Raising a lower bound with dressed operators: 6 electrons in 5 orbitals of hydrogen thioperoxide with its S–O–H3 angle at 100°

Hydrogen thioperoxide (H₂OS, SMILES OS), with its S–O–H3 angle set to 100°. Bond lengths in Å: O–S 1.66; O–H3 0.96. We keep 6 electrons in 5 delocalized RHF/def2-SVP orbitals, named by their main parts, and freeze the other 20. Filled in the mean field: 1 = σ(O–S) + σ(O–H3), 2 = σ(O–S) − σ(O–H3), 3 = p(O). Empty: 4 = σ*(O–S), 5 = σ*(O–H3).

Let a_p and b_p remove an up and a down electron from orbital p, and E_pq = a_p†a_q + b_p†b_q. Then H = Σ h_pq E_pq + ½ Σ (pq|rs) (E_pq E_rs − δ_qr E_ps) is defined by these rounded integrals, with h_pq = h_qp and (pq|rs) = (qp|rs) = (rs|pq). Any others are set to zero. That can drop small repulsion integrals, apart from their mean field, which we add to h. With that and the rounding, this H is only a model of the active space. Energies are in millihartree.
h11 = −4343, h22 = −3665, h33 = −3713, h44 = −2516, h55 = −2707, h12 = 64, h14 = −579, h15 = −401, h24 = −478, h25 = 471, h34 = 28, h45 = −32
(11|11) = 797, (11|22) = 639, (11|33) = 657, (11|44) = 515, (11|55) = 626, (22|22) = 624, (22|33) = 603, (22|44) = 491, (22|55) = 553, (33|33) = 757, (33|44) = 480, (33|55) = 551, (44|44) = 495, (44|55) = 398, (55|55) = 660
(12|12) = 124, (13|13) = 78, (14|14) = 85, (15|15) = 91, (23|23) = 29, (24|24) = 84, (25|25) = 102, (34|34) = 23, (35|35) = 22, (45|45) = 25
(11|12) = −37, (11|14) = 142, (11|15) = 86, (11|24) = 87, (11|25) = −64, (11|34) = −5, (11|45) = 32, (22|14) = 87, (22|15) = 63, (22|24) = 83, (22|25) = −89, (22|34) = −5, (22|45) = −11, (33|12) = −13, (33|14) = 134, (33|15) = 103, (33|24) = 116, (33|25) = −128, (33|34) = −8, (44|12) = 62, (44|14) = 60, (44|15) = 64, (44|24) = 16, (44|25) = −55, (44|45) = −24, (55|12) = −106, (55|14) = 77, (55|15) = 8, (55|24) = 95, (55|25) = −27, (55|34) = −5, (55|45) = 37
(12|15) = 11, (12|24) = −23, (12|25) = −7, (12|45) = −29, (13|34) = 27, (13|35) = 24, (14|15) = 46, (14|24) = 60, (14|25) = −45, (14|45) = 13, (15|24) = 11, (15|25) = −76, (15|45) = −9, (23|34) = 11, (23|35) = −13, (24|25) = −42, (24|45) = 7, (25|45) = 23, (34|35) = 6

E₀ is the lowest energy of this finite-basis H for 6 electrons with total spin 0. ⟨H⟩ is linear in the moments γ_pq = ⟨E_pq⟩ and Γ(pq|rs) = ⟨E_pq E_rs⟩ − δ_qr γ_ps, the spin-free one- and two-electron reduced density matrices (RDMs). As H is real, we can take the state to be real, with γ_pq = γ_qp and Γ(pq|rs) = Γ(rs|pq) = Γ(qp|sr). Minimizing ⟨H⟩ over all values of the moments that meet a chosen set of necessary conditions is a semidefinite program, and gives a lower bound (the variational 2-RDM method, or bootstrap).

Our operators are the excitations E_pq, the triplet excitations M_pq = √6 b_p†a_q, the singlet pairs S_pq = b_q a_p + b_p a_q, the triplet pairs T_pq = √6 a_q a_p, the hole pairs S† and T†, and c_p = √2 a_p and c†. The square roots only clear fractions. Averaging a state over all directions of its spin leaves γ and Γ unchanged, so we always do so, for trial states too. Then γ and Γ determine the averages of our operators' products. Normal ordering gives
⟨M_pq†M_rs⟩ = 3δ_pr γ_qs − Γ(qp|rs) − 2Γ(qs|rp)
⟨T_pq†T_rs⟩ = Γ(pr|qs) − Γ(ps|qr)
For holes, add 2δ_pq w_rs + 2δ_rs w_pq − δ_ps w_rq − δ_rq w_ps to each Γ(pq|rs), where w = δ − γ.

The N-representability conditions that we impose are:
- Sum rules, two for the number of electrons and one for the total spin: Σ γ_pp = 6, Σ_r Γ(pq|rr) = 5γ_pq and Σ_r Γ(pr|rq) = −γ_pq.
- Box bounds: 0 ≤ γ_pp ≤ 2, 0 ≤ Γ(pp|qq) ≤ 4, and any other γ is within ±1 and Γ within ±2.
- ⟨A†A⟩ ≥ 0 for each single operator A above.
- The square O†O has ⟨O†O⟩ ≥ 0 for every real combination O of the operators in a chosen basis, so that their moment matrix ⟨A†B⟩ is positive semidefinite. It has a block for each type of operator, and the constant 1 counts as type E. Complete blocks give the P (S, T), Q (S†, T†) and G (E, M) conditions.

This H is small enough to diagonalize, so we do that first. To make a trial state, we take the main kets of the exact lowest state, and optimize and round their amplitudes. This trial state, which we don't normalize, gives an upper bound. In its kets, pq creates the singlet pair a_p†b_q† + a_q†b_p†, and pp creates a_p†b_p†.
ψ = 500|11 22 33⟩ − 31|11 33 44⟩ − 29|11 33 55⟩ − 19|12 33 55⟩ + 18|12 33 44⟩ − 18|22 33 44⟩ − 18|22 33 55⟩ + 13|11 33 45⟩ + 10|14 25 33⟩ − 10|22 33 45⟩ − 9|11 22 44⟩ − 6|11 22 55⟩ + 5|33 44 55⟩ − 3|11 24 33⟩ + 3|11 25 33⟩ − 3|14 22 33⟩ − 2|11 22 45⟩ − 2|15 22 33⟩
Its energy is U ≈ −14166.269, and its correlation energy, counted from its first ket, is 36. The orbitals hold 1.99, 1.98, 2.00, 0.02 and 0.02 electrons, each rounded separately. By the gap we mean U minus the lower bound, and by a gain or loss a rise or fall of the lower bound. We also solve with complete blocks beforehand, and use that bound and E₀ to judge our progress and decide when to stop.

We start with these operators in the basis:
Complete blocks: E, S, S†, T
The bound is then −14171.19.

The solver's cost grows with the size of the moment matrix, so here we add dressed operators: fixed combinations of up to 5 terms, each of which takes only one row. To find candidates, we take the matrix that each block would have if it were complete, as 1 − θ times its value at the minimizer plus θ times its value in ψ. We search it for small submatrices with a negative eigenvalue, and round the lowest eigenvectors of the most promising. There are three ways to use each: imposing only its own square, adding it to the basis as one operator, so that it can mix with the others in its block, and adding each of its terms separately. Each way includes the one before. At each step we try each candidate as one operator, and keep the one that gains most. Afterwards we compare the three ways for the winner and a random sample of the others. Choices are made before rounding, and ties or very near ties are broken arbitrarily. Gains, losses and computed bounds follow from the rounded gaps, so a very small gain or loss shows as zero. Moments, matrix entries, weights and other diagnostics are each rounded from unrounded values, so they can disagree in the last digits, or show as zero when small. Numbers are computed in floating point unless they are called proved. Proved bounds are rounded outwards, and the windows between them come from the printed numbers, as do percentages. By the minimizer we mean the optimal moments, taken near their analytic centre if they aren't unique.

The dual solution is a certificate: it writes ⟨H⟩ as the bound plus nonnegative terms, such as weighted squares. A term's slack is its value in ψ, so the slacks add up to the gap and show where the bound, or ψ, falls short. In a tight certificate, an operator's square can therefore have a large weight only if the operator nearly annihilates ψ. A certificate's split into squares isn't unique, so squares that we quote in different places can come from different splits.

Step 1. The gap is 4.92. We try 8 candidates, and show 5.
Slack in each block or other part of the certificate, leaving out any that rounds to zero: single operators 0.33, E 1.43, S 0.86, S† 2.08, T 0.22.
Terms with most slack, taking at most one from each block: the square of S15† − 0.84 S14† + 0.53 S24† + 0.36 S25† + … with weight 65 has 1.3; the square of S24 + 0.67 S25 − 0.36 S44 + 0.18 S15 + … with weight 41 has 0.5; the square of E14 + E25 + 0.67 E45 − 0.89 + … with weight 61 has 0.42.
The minimizer has Γ(44|44) = 0.023 (0.016 in ψ) and Γ(14|42) = 0.0117 (0.0099 in ψ; coefficient 120 in ⟨H⟩, counting every term with this moment). For A = M12, B = M44 and C = M21,
⟨A†A⟩ = 3γ22 − 2Γ(11|22) − Γ(12|21) = 0.005
⟨A†B⟩ = −Γ(12|44) − 2Γ(14|42) = −0.010, ⟨B†B⟩ = 3γ44 − 3Γ(44|44) = 0
⟨A†C⟩ = −3Γ(12|12) = −0.019, ⟨B†C⟩ = −Γ(12|44) − 2Γ(14|42) = −0.010, ⟨C†C⟩ = 3γ11 − 2Γ(11|22) − Γ(12|21) = 0.03
So O = A + B + 0.6C has ⟨O†O⟩ = −0.039, against 0.012 in ψ.
θ | O | ⟨O†O⟩ | in ψ | gain from its square | as one operator | as separate terms
0 | M12 + 0.7 M44 − 0.7 M55 + 0.6 M21 | −0.049 | 0.011 | 1.09 | 1.09 | 1.25
0 | M12 + M44 + 0.6 M21 | −0.039 | 0.012 | 0.91 | 0.91 | 0.95
0 | M12 − M55 + 0.6 M21 | −0.038 | 0.012 | 0.94 | 0.94 | 0.98
0.7 | T14† + 0.8 T15† − 0.7 T25† + 0.6 T24† | −0.025 | 0.0003 | 1.46 | 1.46 | 1.92
0.7 | T15† − 0.6 T25† + 0.4 T14† | −0.014 | 0.0011 | 0.80 | 0.80 | 0.82
We keep T14† + 0.8 T15† − 0.7 T25† + 0.6 T24†. Since T24† puts an electron into the nearly full σ(O–S) − σ(O–H3), it nearly annihilates ψ, and its square averages to only 0.035 there.

Step 2. The gap is 3.46. We try 11 candidates, and show 6.
Slack by part: E 1.05, S 0.16, S† 1.83, T 0.39, T† 0.03.
Terms with most slack: the square of S15† − 0.75 S14† + 0.46 S24† + 0.27 S25† + … with weight 70 has 1.2; the square of E25 + 0.86 E14 + 0.45 E45 − 0.41 E24 + … with weight 75 has 0.41.
The off-diagonal moments that lower the minimizer's energy most, relative to ψ, are γ25 = 0.0066 (0.0100 in ψ; coefficient 942 in ⟨H⟩), Γ(15|25) = 0.092 (0.075 in ψ; coefficient −152 in ⟨H⟩) and Γ(24|25) = 0.081 (0.051 in ψ; coefficient −84 in ⟨H⟩).
The minimizer has Γ(11|55) = 0.018 (0.024 in ψ) and γ55 = 0.0209 (0.0191 in ψ). For A = T15†, B = T24†, C = T14† and D = T25†,
⟨A†A⟩ = 6 − 3γ11 − 3γ55 + Γ(11|55) − Γ(15|51) = 0.0108
⟨A†B⟩ = Γ(12|54) − Γ(14|52) = 0.0197, ⟨B†B⟩ = 6 − 3γ22 − 3γ44 + Γ(22|44) − Γ(24|42) = 0.024
⟨A†C⟩ = −3γ45 + Γ(11|45) − Γ(14|51) = −0.0083, ⟨B†C⟩ = −3γ12 + Γ(12|44) − Γ(14|42) = −0.017, ⟨C†C⟩ = 6 − 3γ11 − 3γ44 + Γ(11|44) − Γ(14|41) = 0.011
⟨A†D⟩ = −3γ12 + Γ(12|55) − Γ(15|52) = 0.019, ⟨B†D⟩ = −3γ45 + Γ(22|45) − Γ(24|52) = 0.021, ⟨C†D⟩ = Γ(12|45) − Γ(15|42) = −0.012, ⟨D†D⟩ = 6 − 3γ22 − 3γ55 + Γ(22|55) − Γ(25|52) = 0.023
So O = A − 0.7B − 0.5C − 0.3D has ⟨O†O⟩ = −0.010, against 0.0040 in ψ.
θ | O | ⟨O†O⟩ | in ψ | gain from its square | as one operator | as separate terms
0 | M55 − 0.9 M12 − 0.4 M21 | −0.012 | 0.010 | 0.21 | 0.21 | 0.21
0.7 | M14 + M24 − 0.1 M42 − 0.08 M41 + 0.03 M52 | −0.012 | 0.0006 | 0.27 | 0.27 | 0.35
0 | T15† − 0.7 T24† − 0.5 T14† − 0.3 T25† | −0.010 | 0.0040 | 0.41 | 0.41 | 0.46
0 | T15† − 0.7 T24† | −0.0050 | 0.0075 | 0.12 | 0.15 | 0.16
0.7 | T34† + 0.6 T35† + 0.3 T13† | −0.0037 | 0.00081 | 0.02 | 0.02 | 0.02
0 | T24† − 0.9 T15† + 0.6 T14† | −0.011 | 0.0055 | 0.30 | 0.34 | 0.46
We keep T15† − 0.7 T24† − 0.5 T14† − 0.3 T25†. Since T25† puts an electron into the nearly full σ(O–S) − σ(O–H3), it nearly annihilates ψ, and its square averages to only 0.034 there.

Step 3. The gap is 3.05. We try 10 candidates, and show 6.
The minimizer has Γ(44|55) = 0.019 (0.004 in ψ) and Γ(22|55) = 0.008 (0.015 in ψ). For A = M22, B = M11, C = M55 and D = M44,
⟨A†A⟩ = 3γ22 − 3Γ(22|22) = 0.010
⟨A†B⟩ = −Γ(11|22) − 2Γ(12|21) = −0.0137, ⟨B†B⟩ = 3γ11 − 3Γ(11|11) = 0.012
⟨A†C⟩ = −Γ(22|55) − 2Γ(25|52) = 0.0003, ⟨B†C⟩ = −Γ(11|55) − 2Γ(15|51) = 0.0028, ⟨C†C⟩ = 3γ55 − 3Γ(55|55) = 0.005
⟨A†D⟩ = −Γ(22|44) − 2Γ(24|42) = 0.0025, ⟨B†D⟩ = −Γ(11|44) − 2Γ(14|41) = −0.0007, ⟨C†D⟩ = −Γ(44|55) − 2Γ(45|54) = −0.0080, ⟨D†D⟩ = 3γ44 − 3Γ(44|44) = 0.007
So O = A + 0.9B − 0.9C − 0.8D has ⟨O†O⟩ = −0.016, against 0.033 in ψ.
θ | O | ⟨O†O⟩ | in ψ | gain from its square | as one operator | as separate terms
0.7 | M14 + M24 − 0.1 M42 − 0.08 M41 + 0.03 M52 | −0.014 | 0.0006 | 0.31 | 0.31 | 0.39
0 | M22 + 0.9 M11 − 0.9 M55 − 0.8 M44 | −0.016 | 0.033 | 0.04 | 0.04 | 0.05
0 | M55 − 0.7 M12 − 0.4 M21 | −0.010 | 0.0080 | 0.11 | 0.11 | 0.11
0 | T15† − 0.8 T24† − 0.7 T14† − 0.5 T25† − 0.01 T45† | −0.0017 | 0.0057 | 0.03 | 0.06 | 0.07
0.7 | T13† + 0.3 T23† + 0.2 T34† + 0.1 T35† | −0.00039 | 0.000029 | 0.01 | 0.01 | 0.01
0.7 | T13† + 0.3 T23† | −0.00024 | 0 | 0.01 | 0.01 | 0.01
We keep M14 + M24 − 0.1 M42 − 0.08 M41 + 0.03 M52. To see why M14 and M41 go together, note that M14|22 33 44⟩ = −M41|11 22 33⟩. These kets have amplitudes −18 and 500 in ψ, so they cancel in M14 − 0.036 M41. Its square averages to 0.010 in ψ, against 0.018 for M14 alone.

Step 4. The gap is 2.737. We try 7 candidates, and show 5.
The minimizer has γ44 = 0.0224 (0.0198 in ψ) and Γ(11|44) = 0.019 (0.026 in ψ). For A = T14† and B = T24†,
⟨A†A⟩ = 6 − 3γ11 − 3γ44 + Γ(11|44) − Γ(14|41) = 0.0116
⟨A†B⟩ = −3γ12 + Γ(12|44) − Γ(14|42) = −0.0173, ⟨B†B⟩ = 6 − 3γ22 − 3γ44 + Γ(22|44) − Γ(24|42) = 0.0237
So O = A + 0.7B has ⟨O†O⟩ = −0.0010, against 0.0027 in ψ.
θ | O | ⟨O†O⟩ | in ψ | gain from its square | as one operator | as separate terms
0 | M25 − 0.6 M14 + 0.07 M42 + 0.07 M51 − 0.06 M52 | −0.012 | 0.0084 | 0.227 | 1.089 | 1.253
0.7 | M24 − 0.8 M25 − 0.08 M42 + 0.08 M52 − 0.04 M41 | −0.012 | 0.0015 | 0.125 | 0.618 | 0.879
0 | M11 + M22 | −0.0054 | 0.010 | 0.033 | 0.092 | 0.100
0 | M11 + M22 − 0.4 M44 − 0.2 M14 | −0.0093 | 0.015 | 0.046 | 0.115 | 0.157
0 | T14† + 0.7 T24† | −0.0010 | 0.0027 | 0.018 | 0.053 | 0.077
We keep M25 − 0.6 M14 + 0.07 M42 + 0.07 M51 − 0.06 M52. Note that M25|11 33 55⟩ = −M52|11 22 33⟩. These kets have amplitudes −29 and 500 in ψ, so they cancel in M25 − 0.058 M52. Its square averages to 0.013 in ψ, against 0.033 for M25 alone.

Step 5. The gap is 1.648. We try 9 candidates, and show 4.
The minimizer has Γ(45|54) = −0.0020 (0.0012 in ψ; coefficient 25 in ⟨H⟩) and Γ(44|44) = 0.0191 (0.0160 in ψ). For A = M12, B = M44, C = M55 and D = M21,
⟨A†A⟩ = 3γ22 − 2Γ(11|22) − Γ(12|21) = 0.0212
⟨A†B⟩ = −Γ(12|44) − 2Γ(14|42) = −0.0078, ⟨B†B⟩ = 3γ44 − 3Γ(44|44) = 0.006
⟨A†C⟩ = −Γ(12|55) − 2Γ(15|52) = 0.0083, ⟨B†C⟩ = −Γ(44|55) − 2Γ(45|54) = −0.0053, ⟨C†C⟩ = 3γ55 − 3Γ(55|55) = 0.007
⟨A†D⟩ = −3Γ(12|12) = −0.0186, ⟨B†D⟩ = −Γ(12|44) − 2Γ(14|42) = −0.0078, ⟨C†D⟩ = −Γ(12|55) − 2Γ(15|52) = 0.0083, ⟨D†D⟩ = 3γ11 − 2Γ(11|22) − Γ(12|21) = 0.043
So O = A + 0.8B − 0.8C + 0.7D has ⟨O†O⟩ = −0.012, against 0.014 in ψ.
θ | O | ⟨O†O⟩ | in ψ | gain from its square | as one operator | as separate terms
0 | M15 + 0.5 M14 − 0.05 M41 − 0.05 M51 + 0.04 M52 | −0.0071 | 0.0012 | 0.038 | 0.212 | 0.248
0.7 | M15 + 0.5 M14 − 0.05 M51 − 0.04 M41 + 0.04 M52 | −0.0070 | 0.00037 | 0.037 | 0.199 | 0.248
0 | M15 − 0.6 M25 + 0.07 M52 − 0.06 M51 − 0.02 M41 | −0.0062 | 0.00031 | 0.119 | 0.323 | 0.375
0 | M12 + 0.8 M44 − 0.8 M55 + 0.7 M21 | −0.012 | 0.014 | 0.041 | 0.059 | 0.153
We keep M15 − 0.6 M25 + 0.07 M52 − 0.06 M51 − 0.02 M41. Note that M15|22 33 55⟩ = −M51|11 22 33⟩. These kets have amplitudes −18 and 500 in ψ, so they cancel in M15 − 0.036 M51. Its square averages to 0.014 in ψ, against 0.021 for M15 alone.

With 5 dressed operators, the bound is −14167.594 and the gap is 1.325. We stop here, because the gap meets our target of 1.337. We did try 10 more candidates, which would have gained up to 0.068, but we leave them out. The operators' squares alone would leave a gap of 2.435, and their separate terms (12 operators) would leave 1.195.
For comparison, a greedy search with up to 5 plain operators picks these, with the gap after each: T14†, T15†, T24† and T25† → 3.00. It takes one more step, to a gap of 2.978 with 5 operators added in all, but we undo it because it gains less per operator than this search's threshold for a last step, about 1.4% of the gap. For the dressed operators the threshold was 0.5%, so the comparison isn't on equal terms.

Completing every block, which gives all of P, Q and G, would leave a gap of 0.969. Adding the T1 and T2 conditions as well, ⟨O†O + OO†⟩ ≥ 0 for every cubic O, would leave 0.106.

The sum-of-squares certificate for the conditions that we chose, rounded to rational numbers and verified in exact arithmetic, proves E₀ ≥ −14167.594. These are some of its main squares:
weight | operator | slack
312 | E15 − 0.61 E25 + 0.42 E14 + 0.17 + … | 0.11
221 | E14 + 0.74 E24 + 0.13 E25 − 0.11 E44 + … | 0.12
171 | E25 − 0.7 E24 + 0.27 E11 − 0.76 + … | 0.15
135 | E12 − 0.58 E45 − 0.49 E55 + 0.57 + … | 0.28
66 | S11† + 0.57 S22† + 0.23 S14† + 0.15 S15† + … | 0.03
51 | S55 + 0.46 S45 + 0.39 S44 − 0.14 S15 + … | 0.03

With the trial state, we have proved −14167.594 ≤ E₀ ≤ −14166.269, a window of 1.325, or 3.7% of ψ's correlation energy. Our earlier diagonalization gave E₀ ≈ −14166.374, so the lower bound is off by 1.220 and the upper by 0.105.